Bottom of the lowest band, from local energies, in a tetragonal lattice with space group P4₁2₁2

A particle in the infinite continuum has H = −∇² + V, where

V = −C₁ − C₂
C₁ = sin x cos z + sin x sin z + sin y cos z − sin y sin z
C₂ = cos x cos 2z + cos y cos 2z

The coordinates are the phases bᵢ·r of the cell's reciprocal basis, so ∇² = ∂x² + ∂y² + 0.25∂z², with energies in units of ħ²b₁²/2m. Reciprocal vectors G = (h, j, l) have integer entries, and |G|² = h² + j² + 0.25l². Bound the least energy E₀, which is measured from V's mean.

Bounds are rounded outwards (lower ones down, upper ones up). Percentages come from the printed numbers.

Term by term V ≥ −(1×4 + 1×2) = −6, and subdividing the cell proves V ≥ v = −2.83. To improve on E₀ ≥ −2.83, write H = (∇ + ∇S)†·(∇ + ∇S) + ε, with S real and periodic. Here ε = V + ∇²S − |∇S|² is the local energy of exp(−S). The first term is nonnegative and annihilates exp(−S), so min ε ≤ E₀ ≤ max ε (Barta).

Build S from C₁ and C₂. Each symmetrized wave C below has −∇²C = tC, so its coefficient in ∇Cᵢ·∇Cⱼ is that in CᵢCⱼ times (tᵢ + tⱼ − t)/2.

wave | t | size at most
C₁ | 1.25 | 4
C₂ | 2 | 2
C₃ = cos x cos y | 2 | 1
C₄ = sin(x + y) cos z − sin(x − y) sin z | 2.25 | 2
C₅ = sin x sin y cos 2z | 3 | 1
C₆ = cos 2x + cos 2y | 4 | 2
C₇ = cos 4z | 4 | 1
C₈ = sin 2x cos z − sin 2x sin z + sin 2y cos z + sin 2y sin z | 4.25 | 4
C₉ = sin(x + y) cos 3z + sin(x − y) sin 3z | 4.25 | 2
C₁₀ = cos 2x sin 2z − cos 2y sin 2z | 5 | 2
C₁₁ = cos x cos y cos 4z | 6 | 1
C₁₂ = sin 2x cos 3z + sin 2x sin 3z + sin 2y cos 3z − sin 2y sin 3z | 6.25 | 4
C₁₃ = cos 2x cos 4z + cos 2y cos 4z | 8 | 2

C₁² = 1 + 2 C₅ − (1/2) C₆ − (1/2) C₁₀, so |∇C₁|² = 5/4 − (1/2) C₅ + (3/8) C₆ + (5/8) C₁₀
C₁C₂ = (1/2) C₄ + (1/4) C₈ + (1/2) C₉ + (1/4) C₁₂, so ∇C₁·∇C₂ = (1/4) C₄ − (1/8) C₈ − (1/4) C₉ − (3/8) C₁₂
C₂² = 1/2 + C₃ + (1/4) C₆ + (1/2) C₇ + C₁₁ + (1/4) C₁₃, so |∇C₂|² = 1 + C₃ − C₁₁ − (1/2) C₁₃

For S = s₁C₁ + s₂C₂, ε has mean −1.25 s₁² − s₂², and its terms include C₁ times −1 − 1.25 s₁ and C₂ times −1 − 2 s₂.

The coefficients −0.8 and −0.5 would make ∇²S cancel V. Tuned for a term-by-term estimate, S = −0.67 C₁ gives
ε = −0.561125 − 0.1625 C₁ − C₂ + 0.22445 C₅ − 0.1683375 C₆ − 0.2805625 C₁₀.
The waves add up to at most 3.7723 in size, so E₀ ≥ −4.334, which is no better than v.

Tuned for the true minimum, S = −0.4 C₁ − 0.35 C₂ gives
ε = −0.3225 − 0.5 C₁ − 0.3 C₂ − 0.1225 C₃ − 0.07 C₄ + 0.08 C₅ − 0.06 C₆ + 0.035 C₈ + 0.07 C₉ − 0.1 C₁₀ + 0.1225 C₁₁ + 0.105 C₁₂ + 0.06125 C₁₃.
At (π/2, π/2, 0), ε ≈ −1.245, and subdivision proves −1.263 ≤ ε ≤ 1.16 everywhere.

Since min ε is concave in S, it can be maximized numerically, and then proved by subdivision. The listed waves join S in order of their terms' sizes in the last ε above. The shortfall is measured from the upper end of −0.8214 ≤ E₀ ≤ −0.8213, which Ritz's method and a Schur complement give in 571 fully symmetric functions (the ground state is positive, so it has that symmetry).

waves in S | rounded coefficients of C₁, C₂ | E₀ ≥ | relative shortfall | time
C₁ and C₂ | −0.39, −0.34 | −1.260 | 53% | 0.1 s
+ C₁₀, C₁₂ | −0.46, −0.38 | −1.180 | 44% | 0.2 s
+ C₄, C₈, C₉ | −0.45, −0.36 | −1.146 | 40% | 0.4 s
+ C₃, C₅, C₆, C₇, C₁₁, C₁₃ | −0.54, −0.42 | −0.942 | 15% | 0.7 s
+ 13 more from the previous row's ε | −0.58, −0.43 | −0.886 | 7.9% | 1.1 s

The dual of the first row minimizes the energy over densities subject only to the uncertainty relation ⟨−∇²⟩ ≥ (25/64) ⟨C₁⟩²/⟨5/4 − (1/2) C₅ + (3/8) C₆ + (5/8) C₁₀⟩ and those for other mixtures of C₁ and C₂. These means are uncertified:

mean of | relaxed density | ground state
C₁ | 1.0 | 0.9
C₂ | 0.75 | 0.43
−∇² | 0.50 | 0.56

Second-order perturbation theory gives −1²×1/1.25 − 1²×(1/2)/2 ≈ −1.050, which is provably too low, by about 28% of |E₀|.